Weighted clusters for the mixed-field Ising antiferromagnet on a 3/8-depleted simple cubic lattice, J = (0.5, 1, 0.4), g = 2, h = 0.6

Spins 1/2 with Pauli matrices X, Y, Z sit on an infinite simple cubic lattice with 3/8 of its sites removed. Its 3D cell has five sites (A, B1, B2, C, D), and B1(−1,0,0) is B1 shifted by (−1,0,0) cells. Each cell's ten bonds form three symmetry classes:
class 1, J₁ = 0.5: A–B1, A–B1(−1,0,0), A–B2, A–B2(−1,0,0) (making one-dimensional strands)
class 2, J₂ = 1: B1–C, B1–C(−1,0,0), B2–C(0,0,−1), B2–C(−1,0,−1) (making one-dimensional strands)
class 3, J₃ = 0.4: A–D, A–D(0,1,0) (making chains)
H = Σ J ZᵢZⱼ − h Σ Xᵢ − g Σ Zᵢ counts each bond once, with g = 2 and h = 0.6. Bound the ground-state energy per site, e.

Bounds are rounded outwards (lower ones down, upper ones up), and a tiny safety margin can shift even round values. Gaps and percentages come from the printed numbers.

Let z₁, z₂, z₃ be the means of ⟨ZZ⟩ over each class, x(A), x(B), x(C), x(D) those of ⟨X⟩ over each letter's sites and m(A), m(B), m(C), m(D) those of ⟨Z⟩ over each letter's sites. Then e = 0.4 z₁ + 0.8 z₂ + 0.16 z₃ − 0.12 x(A) − 0.24 x(B) − 0.12 x(C) − 0.12 x(D) − 0.4 m(A) − 0.8 m(B) − 0.4 m(C) − 0.4 m(D). A site's X term anticommutes with its half of its bonds plus its Z term, of norm 3.4 at an A site, 3.5 at a B site, 4 at a C site and 2.4 at a D site. Their squares add, so e ≥ −(1/5)√(0.6² + 3.4²) − (2/5)√(0.6² + 3.5²) − (1/5)√(0.6² + 4²) − (1/5)√(0.6² + 2.4²) ≥ −3.4147.

Any state bounds e from above. These repeat a unit along the given cell vectors, perhaps with commuting or disjoint gates on top, so that interval arithmetic can evaluate them on the infinite lattice.
optimized unit | repeated by | e ≤
five unentangled spins | (1,0,0) (0,1,0) (0,0,1) | −1.8463
five spins with 10 commuting gates exp(−iθSᶻSᶻ), one a bond, in local axes | (1,0,0) (0,1,0) (0,0,1) | −1.8467
one 15-site cluster | (2,−1,0) (1,1,0) (0,0,1) | −1.8465
one 15-site cluster joined by three 4-site and one 3-site gate | (2,−1,0) (1,1,0) (0,0,1) | −1.8467

For Anderson's cluster bound, spread one cell's total couplings, 2 for z₁, 4 for z₂, 0.8 for z₃, −0.6 for x(A), −1.2 for x(B), −0.6 for x(C), −0.6 for x(D), −2 for m(A), −4 for m(B), −2 for m(C) and −2 for m(D), over the matching terms in a cluster, to make an operator W. Averaged over its symmetry copies, ⟨W⟩ = 5e in the ground state, so e ≥ λ/5 for its lowest eigenvalue λ. The weights can be tuned, and other terms added with weights that cancel over equivalent places, since neither changes that average. These are four of 38 clusters tried with tuned weights, each the best trade-off of bound and simplicity in its size range:
I, a square with two of its ten neighbours: A, B1, C(−1,0,0), B1(−1,0,0), D, D(0,1,0)
II, A with its six neighbours and two further sites: A, D, D(0,1,0), B1, B2, B1(−1,0,0), B2(−1,0,0), C(−1,0,0), C(−1,0,−1)
III, C with its four neighbours and six further sites: C, B1, B1(1,0,0), B2(0,0,1), B2(1,0,1), A(1,0,0), A(1,0,1), D(1,0,0), D(1,1,0), D(1,0,1), D(1,1,1)
IV, A with its six neighbours and six further sites: A, D, D(0,1,0), B1, B2, B1(−1,0,0), B2(−1,0,0), A(1,0,0), A(−1,0,0), C(−1,0,0), C(−1,0,−1), A(0,1,0), A(0,−1,0)

The table has certified lower bounds on e, with the number of free weights in brackets. The gap is from a row's best bound to the best trial state's energy, relative to that energy's magnitude, 1.8467.
cluster | sites | bonds by class | equal weights | tuned weights | added pair terms | added three-site terms | gap | seconds
I | 6 | 2+2+2 | −1.8476 | none free | none free | none free | 0.049% | <0.1
II | 9 | 4+4+2 | −1.8475 | none free | none free | none free | 0.043% | 0.1
III | 11 | 4+4+4 | −1.8473 | none free | none free | none free | 0.032% | 0.3
IV | 13 | 8+4+4 | −2.0079 | −1.8471 (6) | −1.8471 (17) | not run | 0.022% | 10
On IV, tuned weights close 99.8% of the gap from −2.0079 and added pair terms none.

Number the sites of I from 1 to 6. Equal weights put 1 for z₁ on 1–2, 1–4; 2 for z₂ on 2–3, 3–4; 0.4 for z₃ on 1–5, 1–6; −0.6 for x(A) on 1; −0.6 for x(B) on 2, 4; −0.6 for x(C) on 3; −0.3 for x(D) on 5, 6; −2 for m(A) on 1; −2 for m(B) on 2, 4; −2 for m(C) on 3; −1 for m(D) on 5, 6. Interval Cholesky factorization proves W ≥ −9.2377, so e ≥ −1.8476.

The best lower bound is the table's entry for IV with tuned weights, whose certificate isn't printed. So −1.8471 ≤ e ≤ −1.8467. Diagonalizing 10 sites with periods (1,1,0) (1,−1,0) (0,0,1) gives an uncertified −1.8468.

Reusing cluster III, without added terms, at other values of h gives these bounds, beside some of its uncertified means:
h | e ≥ | x(A) | x(B) | x(C) | x(D)
0 | −1.7601 | 0.00 | 0.00 | 0.00 | 0.00
0.2 | −1.7700 | 0.24 | 0.04 | 0.10 | 0.07
0.4 | −1.7995 | 0.46 | 0.08 | 0.20 | 0.15
0.8 | −1.9122 | 0.75 | 0.19 | 0.39 | 0.31
1 | −1.9930 | 0.84 | 0.25 | 0.49 | 0.39
1.4 | −2.2005 | 0.93 | 0.41 | 0.67 | 0.55
Used as a trial state at another h, the original ground state has energy e + (−0.2 x(A) − 0.4 x(B) − 0.2 x(C) − 0.2 x(D))(h − 0.6), which can't be below that row's bound. Since e ≤ −1.8467, h = 0.8 gives 0.2 x(A) + 0.4 x(B) + 0.2 x(C) + 0.2 x(D) ≤ (−1.9122 + 1.8467)/(−0.2) ≤ 0.328 and h = 0.4 gives 0.2 x(A) + 0.4 x(B) + 0.2 x(C) + 0.2 x(D) ≥ (−1.7995 + 1.8467)/0.2 ≥ 0.236.